The order of 2 forms of HOS, by two-sided energy bounds

A. HOS lies in the yz plane, with z pointing from O to S and H on the +y side. It has O–H = 0.97 Å, O–S = 1.66 Å and ∠HOS = 108°. Its state is the lowest ²A″ in Cs, from 6a′² 7a′² 8a′² 9a′² 2a″² 10a′² 3a″¹.
B. HSO lies in the yz plane, with z pointing from S to O and H on the +y side. It has S–H = 1.39 Å, S–O = 1.53 Å and ∠HSO = 104°. Its state is the lowest ²A″ in Cs, from 6a′² 7a′² 8a′² 9a′² 2a″² 10a′² 3a″¹.

At each geometry Ĥ is the Coulomb Hamiltonian of 13 electrons (12 more are frozen) in 9 orbitals: the highest occupied orbitals of restricted Hartree–Fock in cc-pVTZ, and the virtual combinations that complete the STO-3G space by largest overlap. Its rounded integrals define a finite-basis problem, not the continuum one. Bound the energy differences, in mEh, from k Lanczos steps on each Hartree–Fock (HF) determinant. Bounds are rounded outwards. Widths are taken from the printed bounds; other table entries, intermediate steps and diagnostics use unrounded values.

As exceptions, Ritz differences, bounds on differences and percentages based on them come from bounds that are already rounded. The percentage after “at least” is rounded down.

Count each spectrum from its own HF energy (−472.971 Eh for A), so that the first Lanczos element is a₁ = 0. Later diagonal elements are a_k, and off-diagonal ones b_k. β is the second level rounded down, proved by an untimed Cholesky factorization of the whole matrix with its lowest state lifted. Percentages are the largest uncertified weights of excitations.
form | HF energy | states | second level | β | largest part of b₁² | b₁ | a₂ | b₂
A | 0 | 910 | 86% 2a″ → 3a″ | 172 | 13% 8a′² → 12a′² | 311.89 | 1984.54 | 732.77
B | 11.25033 | 910 | 86% 2a″ → 3a″ | 138 | 12% 9a′ 2a″ → 3a″ 12a′ | 296.04 | 1664.29 | 693.58

The lowest Ritz value U is an upper bound, and Temple's U − σ²/(β − U) a lower one. Lehmann's, the best from the same moments, is the lowest level after adding the diagonal element that makes β an eigenvalue. Take k = 2. For A, U = 1984.54/2 − √(1984.54²/4 + 311.89²) ≈ −47.86, with the residual σ = 732.77×47.86/√(311.89² + 47.86²) = 111.14, so Temple gives −47.86 − 111.14²/219.86 ≈ −104.1. Lehmann's extra element is 172 + 732.77²/(1984.54 − 172 + 311.89²/172) = 397.8, which gives −97.5. For B, U = 1664.29/2 − √(1664.29²/4 + 296.04²) ≈ −51.09, with the residual σ = 693.58×51.09/√(296.04² + 51.09²) = 117.95, so Temple gives −51.09 − 117.95²/189.09 ≈ −124.7. Lehmann's extra element is 138 + 693.58²/(1664.29 − 138 + 296.04²/138) = 360.6, which gives −114.5.

To enclose the difference between B and A (uncertified, 4.649), start from that of the HF energies, add a bound on the first one's correlation energy, and subtract the opposite bound on the second's. The correlation energies shown use Lehmann's bound:
k | ms | correlation, A | correlation, B | Ritz difference (no bound) | Temple | Lehmann | width/difference
1 | 3 | [−565.6, 0] | [−635.1, 0] | 11.3 | [−623.9, 576.9] | [−623.9, 576.9] | 260
2 | 6 | [−97.5, −47.8] | [−114.5, −51.0] | 8.1 | [−65.7, 64.4] | [−55.5, 57.8] | 24
3 | 8 | [−64.3, −52.8] | [−72.1, −57.7] | 6.35 | [−13.1, 21.9] | [−8.1, 17.9] | 5.6
4 | 11 | [−57.9, −54.3] | [−65.3, −59.3] | 6.25 | [−4.8, 11.9] | [0.2, 9.9] | 2.1
6 | 17 | [−55.95, −55.24] | [−62.7, −61.0] | 5.49 | [−0.11, 7.40] | [3.79, 6.21] | 0.52
8 | 24 | [−55.81, −55.66] | [−62.44, −62.08] | 4.83 | [2.87, 5.49] | [4.47, 4.99] | 0.11
10 | 29 | [−55.783, −55.761] | [−62.390, −62.325] | 4.69 | [4.341, 4.791] | [4.621, 4.709] | 0.019
12 | 34 | [−55.780, −55.776] | [−62.382, −62.370] | 4.66 | [4.577, 4.673] | [4.644, 4.661] | 0.0037
16 | 44 | [−55.780, −55.779] | [−62.381, −62.379] | 4.65 | [4.648, 4.652] | [4.648, 4.652] | 0.00086

Against the uncertified −55.78 and −62.38, the printed upper bounds at k = 4 are off by 1.48 and 3.08, which cancel to 1.6 in their difference. In the enclosure they add, along with Lehmann's 2.12 and 2.92, to 9.6 before its own rounding. The first row to prove that B lies above A is k = 4. Correlation within this space lowers the difference by at least 58%.

form | largest weights (uncertified) | correlation, k = 16 | above A | kJ/mol | CCSD(T), kJ/mol
A | 96% ROHF | [−55.780, −55.779] | 0 | 0 | 0
B | 93% ROHF and 1.3% 2a″ → 3a″ | [−62.381, −62.379] | [4.648, 4.652] | [12.20, 12.22] | 10

No other symmetry of the same spin in this space falls below these bounds. The last column, uncertified, correlates the valence electrons in all of cc-pVTZ. It puts B 18% below the middle of its interval, an effect of the small space that the bounds do not cover.